Consistent marginals for a spin-(½, ½, ½, 1, ½) Heisenberg strip with five sites, one pentagon and one pendant spin per cell

Each cell n ∈ ℤ has spins aₙ, bₙ, cₙ, dₙ and fₙ of lengths ½, ½, ½, 1 and ½ (ħ = 1), and

H = Σₙ [aₙ·bₙ + fₙ·aₙ₊₁ + 0.5 (aₙ·cₙ + cₙ·aₙ₊₁) + bₙ·fₙ + cₙ·dₙ].

Bound the ground-state energy per cell, e, by requiring a cluster's density matrix to look translation invariant.

Gaps and percentages come from the printed, rounded numbers, unless stated otherwise.

On the consecutive sites d₁, f₁, a₂, b₂, c₂, d₂, f₂, a₃ (written d₁…a₃), sharing each term equally among its copies gives

K = a₂·b₂ + (1/2) (f₁·a₂ + f₂·a₃ + a₂·c₂ + c₂·a₃) + b₂·f₂ + c₂·d₂,

whose translates add up to H. The lowest sectors of K begin at −2.45962 for total spin 0 (19 multiplets), −2.45962 for 1 (43) and −2.45962 for 2 (40). So e ≥ −2.4597 (bounds are verified and rounded outwards). Averaged over translations, the true state has the same reduced density matrix (marginal) on d₁f₁a₂ and d₂f₂a₃, and minimizing ⟨K⟩ under that condition raises the bound to −2.4372. To see what matters, each row below requires one more operator to have the same mean on all its copies in the cluster. Each was picked for its gain and simplicity, from up to 13 tried at that step.

operator | copies' means in the previous optimal density matrix | e ≥ | part of the full gain so far | lost if only this row is dropped (from unrounded values)
fₙ·aₙ₊₁ | −0.54, −0.36 | −2.4530 | 30% | 1%
dₙ·aₙ₊₁ | 0.05, 0.29 | −2.4498 | 44% | 70%
dₙ·fₙ | −0.58, −0.10 | −2.4372 | 100% | 56%

The multipliers of these conditions add terms that cancel between translates. Rounded, they give the certificate

K′ = a₂·b₂ + 0.483 f₁·a₂ + 0.517 f₂·a₃ + 0.5 a₂·c₂ + 0.5 c₂·a₃ + b₂·f₂ + c₂·d₂ − 0.098 d₁·a₂ + 0.098 d₂·a₃ − 0.041 d₁·f₁ + 0.041 d₂·f₂.

The lowest sectors of K′ begin at −2.431 for total spin 0, −2.437305 for 1 and −2.437074 for 2. So e ≥ −2.4374. The last row's −2.4372 uses the multipliers before rounding, in a separate certificate.

Matrix-product states of bond dimension χ give e ≤ −2.150 (χ = 2), −2.333 (χ = 4), −2.357 (χ = 8), −2.362 (χ = 16) and −2.363 (χ = 32). The best product state found has −1.332, so the correlation energy is about 1.031. The table's three lower bounds impose no condition, equal means for the terms of H, and equal marginals. The gap from the third to −2.363 is given relative to the correlation energy.

best cluster tried of each length | states | no condition | terms of H | marginals | gap | time
a₁…a₂ | 96 | −2.644 | −2.644 | −2.644 | 27% | 0.09 s
a₁…b₂ | 192 | −2.4597 | −2.453 | −2.4530 | 8.7% | 0.1 s
d₁…a₃ | 576 | −2.4597 | −2.4530 | −2.4372 | 7.2% | 0.2 s
b₁…f₂ | 1152 | −2.499 | −2.499 | −2.429 | 6.4% | 0.3 s
a₁…f₂ | 2304 | −2.619 | −2.439 | −2.427 | 6.2% | 1 s
b₁…b₃ | 4608 | −2.514 | −2.414 | −2.402 | 3.8% | 4 s

Hence −2.402 ≤ e ≤ −2.363. The lower bound comes from the marginals on b₁…b₃, by a separate certificate that is not printed. On b₁…b₃, operators outside H close 24% of the gap left at −2.414.

uncertified mean | optimum on 8 spins | on 11 | trial state
aₙ·bₙ | −0.460 | −0.455 | −0.433
fₙ·aₙ₊₁ | −0.461 | −0.438 | −0.433
aₙ·cₙ | −0.076 | −0.071 | −0.072
cₙ·aₙ₊₁ | −0.077 | −0.059 | −0.072
bₙ·fₙ | −0.460 | −0.456 | −0.440
cₙ·dₙ | −0.980 | −0.987 | −0.985
dₙ·aₙ₊₁ | 0.102 | 0.093 | 0.114
dₙ·fₙ | −0.030 | −0.026 | −0.041

With coefficient g on O = aₙ·bₙ + fₙ·aₙ₊₁ + bₙ·fₙ + cₙ·dₙ, equal marginals within b₁…b₃ and freshly optimized trial states with χ ≤ 16 give:

g | e ≥ | e ≤ | product state | gap | ⟨O⟩ at the optimum | in the trial state
0.25 | −0.775 | −0.760 | −0.489 | 5.5% | −1.420 | −1.521
0.5 | −1.253 | −1.238 | −0.756 | 3.1% | −2.210 | −2.158
1 | −2.402 | −2.362 | −1.332 | 3.9% | −2.336 | −2.291
1.5 | −3.576 | −3.515 | −1.934 | 3.9% | −2.356 | −2.313
2 | −4.755 | −4.673 | −2.545 | 3.9% | −2.362 | −2.320